At which order in the interaction does each density-matrix bound fail? The chloromethyl cation (H₂CCl⁺), (10e, 9o)

The model geometry is planar C2v, with these bond lengths in Å: C–Cl 1.59; each C–H 1.10. Angle: H1–C–H2 121°. H is the Coulomb Hamiltonian of 10 electrons in the 9 active orbitals of a ¹A₁ CASSCF/cc-pVDZ solution, with 7 inner orbitals (5 a₁, 1 b₁, 1 b₂) kept full. The orbitals listed are the canonical Hartree–Fock orbitals of this H. This finite model is defined by its integrals in double precision, and its lower bounds say nothing about the continuum.

Orbitals (C2v labels; main atomic weights):
1 (a₁): σ(C–Cl, C–H); C 2s 53%, H 1s 24%
2 (b₂): σ(C–H); C 2p 57%, H 1s 28%
3 (a₁): σ(C–Cl); C 2p 45%, Cl 3p 38%
4 (b₁): π(C–Cl); Cl 3p 79%, C 2p 20%
5 (b₂): on Cl; Cl 3p 85%, H 1s 10%
6 (b₁): π*(C–Cl); C 2p 75%, Cl 3p 20%
7 (a₁): σ*(C–Cl); Cl 3p 37%, C 2s 25%, C 2p 21%
8 (a₁): σ*(C–H); H 1s 53%, C 2p 21%
9 (b₂): σ*(C–H); H 1s 60%, C 2p 35%

The determinant Φ with occupations |222220000⟩ lies at −498.1741 hartree. E is H's lowest singlet eigenvalue, in millihartree (mEh) from there, and −E will be called the correlation energy. Now let F be Φ's Fock operator and H(λ) = F + λ(H − F), with integrals again in double precision. E(λ) is its lowest singlet eigenvalue minus ⟨Φ|H(λ)|Φ⟩. How do the lower bounds on E(λ)/λ² depend on λ?

Energy bounds are rounded outwards (lower ones down, upper ones up). The gaps and percentages that follow come from the printed numbers.

⟨H⟩ is linear in the one- and two-electron density matrices (the moments), so its minimum under conditions that every state obeys is a lower bound, here certified in interval arithmetic. The minimizing moments are called the optimum. With annihilators a, occupations n = a†a and their total N, ⟨B†B⟩ ≥ 0 for any linear combination B of monomials aa (D), a†a† (Q) or a†a (G). For aaa (T1) or a†aa (T2), the three-electron terms cancel in ⟨B†B + BB†⟩ ≥ 0. The moments are spin-invariant, and obey the sum rules ⟨X(N − 10)⟩ = ⟨XS_z⟩ = 0 for X = 1 or a†a.

The orbital energies are −1244, −966, −950, −795, −739, −166, 164, 391, 400 mEh. As λ → 0, E/λ² tends to the MP2 energy. In it, moving electrons i,j → a,b gives −c(x² + y² − xy)/Δ, with the repulsion integrals x = (i,a|j,b) and y = (i,b|j,a), the rise Δ in orbital energies, and c = 1, 2 or 4 orderings of the indices. The largest terms are:
3,4 → 6,7: (3,6|4,7) = −4 and (3,7|4,6) = −75, so −4×(4² + 75² − 4×75)/1743 = −12.3
4,4 → 6,6: (4,6|4,6) = 105, so −105²/1258 = −8.8
1,4 → 6,7: (1,6|4,7) = −12 and (1,7|4,6) = −56, so −4×(12² + 56² − 12×56)/2037 = −5.1
2,3 → 8,9: (2,8|3,9) = 33 and (2,9|3,8) = 66, so −4×(33² + 66² − 33×66)/2707 = −4.8
2,2 → 9,9: (2,9|2,9) = 109, so −109²/2732 = −4.3
1,2 → 7,9: (1,7|2,9) = 63 and (1,9|2,7) = 26, so −4×(63² + 26² − 63×26)/2774 = −4.3
3,3 → 7,7: (3,7|3,7) = 92, so −92²/2228 = −3.8
From unrounded integrals, all terms add up to −77.60 (uncertified).

Bounds on E/λ², from above by the numerically exact full-CI state Ψ, with each gap as a share of that correlation energy. Pauli caps each spin orbital at one electron, and – was not solved. At λ = 2, the lowest state is no longer one that resembles Φ.
λ | weight of Φ | upper | D+Pauli | DQ | DG | DQG | DQG+T1 | DQG+T1+T2
1/32 | 0.99996 | −77.92 | −100131 (128405%) | −419 (438%) | −92.86 (19%) | −87.66 (13%) | −80.77 (3.7%) | –
1/16 | 0.99985 | −78.26 | −51246 (65382%) | −420 (437%) | −93.33 (19%) | −88.11 (13%) | −81.13 (3.7%) | –
1/8 | 0.9994 | −78.9942 | −26756 (33771%) | −422 (434%) | −94.33 (19%) | −89.07 (13%) | −81.90 (3.7%) | −78.9959 (0.0022%)
1/4 | 0.9975 | −80.6123 | −14436 (17808%) | −427 (430%) | −96.65 (20%) | −91.24 (13%) | −83.65 (3.8%) | −80.6213 (0.011%)
1/2 | 0.9887 | −84.6073 | −8155 (9539%) | −449 (431%) | −102.67 (21%) | −96.72 (14%) | −88.13 (4.2%) | −84.6643 (0.067%)
1 | 0.934 | −96.940 | −4867 (4921%) | −602 (521%) | −122.4 (26%) | −114.00 (18%) | −102.80 (6.0%) | −97.419 (0.49%)
2 | 0.000 | −199.53 | −2969 (1388%) | −1211 (507%) | −252.3 (26%) | −229.0 (15%) | −215.79 (8.1%) | −204.94 (2.7%)
−1/2 | 0.9912 | −74.0682 | −12958 (17395%) | −441 (495%) | −88.27 (19%) | −83.35 (13%) | −77.36 (4.4%) | −74.1063 (0.051%)
−1 | 0.959 | −74.262 | −7179 (9567%) | −1032 (1290%) | −95.9 (29%) | −87.98 (18%) | −80.23 (8.0%) | −74.578 (0.43%)
seconds at λ = 1 | – | – | 0.3 | 0.3 | 0.5 | 0.6 | 1.5 | 10

If a gap in E goes as λᵖ, then doubling λ multiplies the gap in E/λ² by 2ᵖ⁻².
conditions | λ | p
D+Pauli | 1/32 to 1/16 | 2 + log₂(51167.74/100053.08) = 1.0
DQ | 1/32 to 1/16 | 2 + log₂(341.74/341.08) = 2.0
DG | 1/32 to 1/16 | 2 + log₂(15.07/14.94) = 2.0
DQG | 1/32 to 1/16 | 2 + log₂(9.85/9.74) = 2.0
DQG+T1 | 1/32 to 1/16 | 2 + log₂(2.87/2.85) = 2.0
DQG+T1+T2 | 1/8 to 1/4 | 2 + log₂(0.0090/0.0017) = 4.4
To judge by these couplings: D+Pauli fails already at first order; DQ, DG, DQG and DQG+T1 get the second-order (MP2) term wrong; DQG+T1+T2 has an error that falls much faster than λ².

An eigenvalue is the least value of a condition's mean square over B with coefficients of norm 1. These are uncertified, like the moments below (– if above −10⁻⁵).
λ | 1/8 | 1/4 | 1/2 | 1 | 2 | −1/2 | −1
G at the DQ optimum | −0.028 | −0.11 | −0.40 | −1.5 | −2.9 | −0.32 | −1.9
T1 at the DQG optimum | −0.00008 | −0.00032 | −0.0015 | −0.0082 | −0.066 | −0.00092 | −0.0044
T2 at the DQG optimum | −0.00012 | −0.00052 | −0.0024 | −0.013 | −0.11 | −0.0015 | −0.0090

At λ = 1/4, the DQ optimum violates G, for example on orbitals 3 [σ(C–Cl)] and 4 [π(C–Cl)]. For B = a†₃↑a₄↑, B†B = (1−n₃↑)n₄↑ = n₄↑ − n₃↑n₄↑ has the mean 0.0005 in Ψ, but −0.0015 in that optimum.

At λ = 1/4, the DQG optimum violates T1, for example on orbitals 1 [σ(C–Cl, C–H)], 4 [π(C–Cl)] and 6 [π*(C–Cl)]. Take B₁ = a₆↑a₁↓a₁↑ and B₂ = a₆↑a₄↓a₄↑ (braces are anticommutators).
rounded mean of | Ψ | DQG
{B₁†, B₁} = n₁↑n₁↓n₆↑ + (1−n₁↑)(1−n₁↓)(1−n₆↑) = 1 − n₁↑ − n₁↓ − n₆↑ + n₁↑n₁↓ + n₁↑n₆↑ + n₁↓n₆↑ | 0.00091 | 0.00080
{B₂†, B₂} = n₄↑n₄↓n₆↑ + (1−n₄↑)(1−n₄↓)(1−n₆↑) | 0.00011 | 0.00005
{B₁†, B₂} = [n₆↑ + (1−n₆↑)]a†₁↑a†₁↓a₄↓a₄↑ = a†₁↑a†₁↓a₄↓a₄↑ | 0.00021 | 0.00035
In the last column the cross term's size exceeds the Cauchy–Schwarz limit √(0.00080×0.00005) = 0.00020. For B = B₁ − 2B₂, ⟨B†B + BB†⟩ = 0.00080 + 4×0.00005 − 4×0.00035 = −0.00040, against 0.00051 in Ψ.

At λ = 1/4, the DQG optimum violates T2, for example on orbitals 1 [σ(C–Cl, C–H)], 4 [π(C–Cl)] and 6 [π*(C–Cl)]. Take B₁ = a†₆↓a₄↑a₁↓ and B₂ = a†₁↑a₆↑a₄↑.
rounded mean of | Ψ | DQG
{B₁†, B₁} = n₁↓n₄↑(1−n₆↓) + (1−n₁↓)(1−n₄↑)n₆↓ = n₆↓ + n₁↓n₄↑ − n₁↓n₆↓ − n₄↑n₆↓ | 0.99832 | 0.99855
{B₂†, B₂} = (1−n₁↑)n₄↑n₆↑ + n₁↑(1−n₄↑)(1−n₆↑) | 0.00010 | 0.00015
{B₁†, B₂} = −[n₄↑ + (1−n₄↑)]a†₁↑a†₁↓a₆↓a₆↑ = −a†₁↑a†₁↓a₆↓a₆↑ | 0.00850 | 0.01634
In the last column the cross term's size exceeds the Cauchy–Schwarz limit √(0.99855×0.00015) = 0.01224. For B = B₁ − 44B₂, ⟨B†B + BB†⟩ = 0.99855 + 1936×0.00015 − 88×0.01634 = −0.14897, against 0.44392 in Ψ.

At λ = 2, the DQ optimum violates G, for example on orbitals 1 [σ(C–Cl, C–H)], 3 [σ(C–Cl)] and 8 [σ*(C–H)]. Take B₁ = a†₃↑a₈↓ and B₂ = a†₁↑a₈↓.
rounded mean of | Ψ | DQ
B₁†B₁ = (1−n₃↑)n₈↓ = n₈↓ − n₃↑n₈↓ | 0.070 | −0.204
B₂†B₂ = (1−n₁↑)n₈↓ = n₈↓ − n₁↑n₈↓ | 0.056 | −0.221
B₁†B₂ = −n₈↓a†₁↑a₃↑ | −0.043 | −0.674
The last column's −0.221 for B₂ is already impossible, and the cross term makes it worse. For B = B₁ + B₂, ⟨B†B⟩ = −0.204 − 0.221 − 2×0.674 = −1.773, against 0.040 in Ψ.

At λ = −1, the DG optimum violates Q, for example on orbitals 1 [σ(C–Cl, C–H)], 4 [π(C–Cl)] and 6 [π*(C–Cl)]. Take B₁ = a†₆↑a†₆↓, B₂ = a†₄↑a†₄↓ and B₃ = a†₁↑a†₁↓.
rounded mean of | Ψ | DG
B₁†B₁ = (1−n₆↑)(1−n₆↓) = 1 − n₆↑ − n₆↓ + n₆↑n₆↓ | 0.9720 | 0.9578
B₂†B₂ = (1−n₄↑)(1−n₄↓) = 1 − n₄↑ − n₄↓ + n₄↑n₄↓ | 0.0089 | 0.0132
B₃†B₃ = (1−n₁↑)(1−n₁↓) = 1 − n₁↑ − n₁↓ + n₁↑n₁↓ | 0.0015 | 0.0028
B₁†B₂ = a₆↓a₆↑a†₄↑a†₄↓ = a†₄↑a†₄↓a₆↓a₆↑ | 0.0875 | 0.1050
B₁†B₃ = a₆↓a₆↑a†₁↑a†₁↓ = a†₁↑a†₁↓a₆↓a₆↑ | 0.0228 | 0.0597
B₂†B₃ = a₄↓a₄↑a†₁↑a†₁↓ = a†₁↑a†₁↓a₄↓a₄↑ | 0.0023 | 0.0013
For B = B₁ − 4B₂ − 5B₃, the last column gives ⟨B†B⟩ = 0.9578 + 16×0.0132 + 25×0.0028 − 8×0.1050 − 10×0.0597 + 40×0.0013 = −0.1460, against 0.3159 in Ψ.

The DQ gap is 20 times the DG gap with repulsion (λ = 1), and 44 times it with attraction (λ = −1).